Sturmian bounds for H₈⁷⁺ as a piece of the diamond lattice

Nuclei 1–8, each of charge 1, are fixed at (0,2,1), (1,1,0), (1,3,2), (2,0,1), (2,4,1), (3,1,2), (3,3,0) and (4,2,1), in units of 2/√3. An electron in ℝ³, at distances r₁, …, r₈ from them, has H = −½Δ − 1/r₁ − … − 1/r₈ in atomic units. We enclose its ground energy E.

Bounds are rounded outwards (lower ones down, upper ones up), and the ratios Mv/v up for E's lower bound and down for its upper one. Gaps and percentages of −E come from the printed bounds.

The point group D₂d makes the sites within {1,4,5,8} and {2,3,6,7} equivalent. The table gives the distances Rᵢⱼ, the potential of the other charges Zⱼ, and ⟨H⟩ (rounded up) in each nucleus's own 1s orbital. Distances, overlaps and matrices are shown rounded, but used unrounded.
site | to 1 | to 2 | to 3 | to 4 | to 5 | to 6 | to 7 | to 8 | Σ Zⱼ/Rᵢⱼ | 1s energy
1 | 0 | 2 | 2 | 3.27 | 3.27 | 3.83 | 3.83 | 4.62 | 2.35 | −2.79
2 | 2 | 0 | 3.27 | 2 | 3.83 | 3.27 | 3.27 | 3.83 | 2.44 | −2.87
Site 2 gives E ≤ −2.87, and merging all 8 units of charge gives E ≥ −32.

In the inner product of −½Δ + k²/2, k/rᵢ = Σₙ Pᵢₙ/n, where Pᵢₙ projects on the n² Sturmians of shell n about site i (hydrogen orbitals, all with exponent k). So H ≥ −k²/2 exactly when K = Σ ZᵢPᵢₙ/n is at most k (Birman–Schwinger). Past shell N, replacing 1/n by 1/(N+1) raises K and gives a lower bound on E, while replacing it by 0 gives an upper bound. As Σₙ Pᵢₙ = 1, either leaves a finite matrix.

For N = 1, K ≤ 4 + ½Σ ZᵢPᵢ₁, and that sum's nonzero eigenvalues are those of Mᵢⱼ = S(Rᵢⱼ)Zⱼ, with the overlap S(R) = (1+kR)e^(−kR). For a positive v, the top one lies between the least and greatest (Mv)ᵢ/vᵢ (Collatz–Wielandt). At k = 4.6, S(2) = 0.0010 and the rest are under 0.0005. With v = 1 the greatest ratio is 1.003. So K ≤ 4 + 1.003/2 ≤ 4.6, and E ≥ −10.58.
For the upper bound, K ≥ Σ ZᵢPᵢ₁. At k = 1.5, S(2) = 0.199, S(3.27) = 0.044, S(3.83) = 0.022 and S(4.62) = 0.0078. Here are M, with its columns summed over equivalent sites, and a v:
M | 1,4,5,8 | 2,3,6,7 | v | Mv/v
1 | 1.096 | 0.441 | 1 | 1.537
2 | 0.441 | 1.132 | 1 | 1.573
So K reaches 1.537 ≥ 1.5, and E ≤ −1.125.

More shells, with k tuned, give these bounds in interval arithmetic. Only functions invariant under D₂d are needed, as the ground state is positive.
N | functions | tail 8/(N+1) | lower | upper | gap/(−E) | time
1 | 2 | 4 | −10.2 | −1.1 | 272% | 10 ms
2 | 7 | 8/3 | −5.61 | −1.75 | 115% | 10 ms
3 | 18 | 2 | −4.03 | −2.37 | 50% | 10 ms
4 | 36 | 8/5 | −3.53 | −2.88 | 19% | 10 ms
6 | 103 | 8/7 | −3.372 | −3.285 | 2.6% | 20 ms
8 | 224 | 8/9 | −3.355 | −3.329 | 0.78% | 50 ms
12 | 692 | 8/13 | −3.3477 | −3.3401 | 0.23% | 0.4 s
16 | 1568 | 8/17 | −3.3461 | −3.3430 | 0.093% | 2.3 s
17 | 1866 | 4/9 | −3.3459 | −3.3433 | 0.078% | 3.4 s
From N = 8 to 17 the gap falls like N^−3.1. The upper bound passes site 2's −2.87 by N = 4. An uncertified Ritz calculation in 380 Gaussians gives −3.3449.

A cut only misprices the weight beyond it. Here, uncertified, are the N = 17 trial state's weights ⟨Pᵢₙ⟩ in percent, the Gaussians' ⟨1/rᵢ⟩ = −∂E/∂Zᵢ, and the same derivative of the N = 2 lower bound.
site | n=1 | 2 | 3 | 4 | 5 | 6 | n>6 | ⟨1/rᵢ⟩ | at N=2
1 | 5.2 | 11.7 | 20.6 | 24.6 | 19.0 | 10.9 | 8.0 | 0.452 | 1.36
2 | 7.6 | 14.4 | 22.1 | 24.9 | 18.9 | 7.9 | 4.2 | 0.499 | 1.36
So ⟨−½Δ⟩ ≈ −3.345 + 4×0.452 + 4×0.499 ≈ 0.46. Cutting only some sites from 12 shells to 2 drops the lower bound from −3.348 to −4.026 for {1,4,5,8} (20% of −E) and −3.956 for {2,3,6,7} (18%).

Changing the charge of {2,3,6,7}, at N = 12:
charge | E
0.25 | [−1.9340, −1.9284]
0.5 | [−2.3869, −2.3817]
0.75 | [−2.8577, −2.8521]
1 | [−3.3477, −3.3401]
1.25 | [−3.861, −3.847]
1.5 | [−4.404, −4.377]
E is concave in it, with slope −4⟨1/r₂⟩. So the chords from 1 to 0.75 and 1.25 prove 0.48 ≤ ⟨1/r₂⟩ ≤ 0.521.